Three electrons in a row of four wells, in one dimension

Three electrons (ħ = m = 1) move in the continuum on the whole line, in the potential v(x) = −6 exp(−(x + 4.5)²) − 6.5 exp(−(x + 1.5)²) − 6 exp(−(x − 1.5)²) − 6 exp(−(x − 4.5)²). They have the softened Coulomb repulsion w(r) = 0.5/√(r² + 0.25). E is the lowest doublet, and E′ the lowest quartet.

Bounds, including those on v, orbital energies and Onsager's cost, are rounded outwards (lower ones down, upper ones up). Gaps and the percentage recovered come from the printed numbers.

Cutting the line at ±8 with Neumann conditions can only lower E, and v ≥ −0.001 outside. With one, two or three electrons out there, their repulsion dropped and the rest bounded as below, the energy is at least −9.286 − 0.001 = −9.287, −4.903 − 2 × 0.001 = −4.905 or −3 × 0.001 = −0.003. So a lower bound for |x| < 8 holds on the whole line, up to −9.287.

Inside the cuts, orbitals 1 to 4 have energies of at least −4.903, −4.485, −4.466, −4.455. Dropping w gives E ≥ −2 × 4.903 − 4.485 = −14.291.

Onsager: w is positive definite, so the three electrons with countercharges 0.5, 1.1, 0.5 and 0.6 at −4.5, −1.5, 1.5 and 4.5 have energy ≥ 0, self-terms included. In place of their repulsion, v gains 0.5w(|x + 4.5|) + 1.1w(|x + 1.5|) + 0.5w(|x − 1.5|) + 0.6w(|x − 4.5|), at a cost of ½(3 + 0.5² + 1.1² + 0.5² + 0.6²)w(0) + 1.4w(3) + 0.91w(6) + 0.3w(9) ≤ 2.858. The new levels inside the cuts give E ≥ −2 × 3.806 − 3.780 − 2.858 = −14.250, recovering 5% of w's effect (about 0.765).

A preliminary trial state gives E ≤ −13.52. Bazley's inequality w ≥ P[P(w + c)⁻¹P]⁻¹P − c holds for any projection P and shift c > 0. If P keeps the orbital products with energy under the cutoff −13.52 + 3c, all others stay at or above −13.52, and a finite matrix gives the bound. Projected singly, the pairs in the orbitals (1,1,2), even or odd under exchange, would trade means for harmonic means:
pair | number | ⟨w⟩ | 1/⟨1/(w + 0.02)⟩ − 0.02
(1,1) even | 1 | 0.746 | 0.674
(1,2) odd | 1.5 | 0.141 − 0.001 ≈ 0.140 | 0.125
(1,2) even | 0.5 | 0.141 + 0.001 ≈ 0.142 | 0.125
First order is about −14.291 + 0.746 + 1.5 × 0.140 + 0.5 × 0.142 ≈ −13.264. The cutoff −13.46 keeps twelve doublets and gives −13.535. The best trial state's main configurations in the first eight orbitals have these uncertified weights.
orbitals | energy | in that matrix's lowest state | in the best trial state
(1,3,4) | −4.903 − 4.466 − 4.455 = −13.824 | 0.4920 | 0.5043
(1,2,3) | −4.903 − 4.485 − 4.466 = −13.854 | 0.4658 | 0.4669
(1,1,4) | −2 × 4.903 − 4.455 = −14.261 | 0.0213 | 0.0138
(1,1,2) | −2 × 4.903 − 4.485 = −14.291 | 0.0185 | 0.0120
(1,3,3) | −4.903 − 2 × 4.466 = −13.835 | 0.0010 | 0.0010
(1,2,4) | −4.903 − 4.485 − 4.455 = −13.843 | 0.0008 | 0.0007
(1,4,4) | −4.903 − 2 × 4.455 = −13.813 | 0.0006 | 0.0006
all others | – | under 0.0005 | 0.0007

Rayleigh–Ritz with walls at ±8 gives upper bounds, and gaps are relative to w's effect, 0.765.
c | cutoff | Neumann states | lower | upper | gap | time
0.02 | −13.46 | 12 | −13.5341 | −13.5249 | 1.2% | 20 ms
0.7 | −11.42 | 30 | −13.5275 | −13.5255 | 0.26% | 30 ms
1 | −10.52 | 84 | −13.52644 | −13.52598 | 0.060% | 30 ms
2 | −7.52 | 259 | −13.526148 | −13.526075 | 0.0095% | 60 ms
3 | −4.52 | 672 | −13.526114 | −13.526084 | 0.0039% | 0.25 s
With fewer states, Neumann cuts at ±5 give −14.669 inside but only −14.693 outside, and walls there give −13.195. Neumann cuts at ±6 give −13.553 inside and −9.932 outside, and walls there give −13.502. Altogether −13.526114 ≤ E ≤ −13.526084.

The same method encloses the other state.
state | bound without w (inside the cuts) | main orbitals and weight | lower | upper | minus E
lowest quartet | −13.854 | (1,3,4), 52% | −13.523504 | −13.523491 | [0.002580, 0.002623]

Other repulsions give:
w | E | E′ − E
0.05/√(r² + 0.25) | [−14.18859, −14.18855] | [0.37385, 0.37390]
0.125/√(r² + 0.25) | [−14.04681, −14.04661] | [0.28419, 0.28440]
0.25/√(r² + 0.25) | [−13.81910, −13.81846] | [0.13743, 0.13808]
0.75/√(r² + 0.25) | [−13.36861, −13.36857] | [0.00101, 0.00106]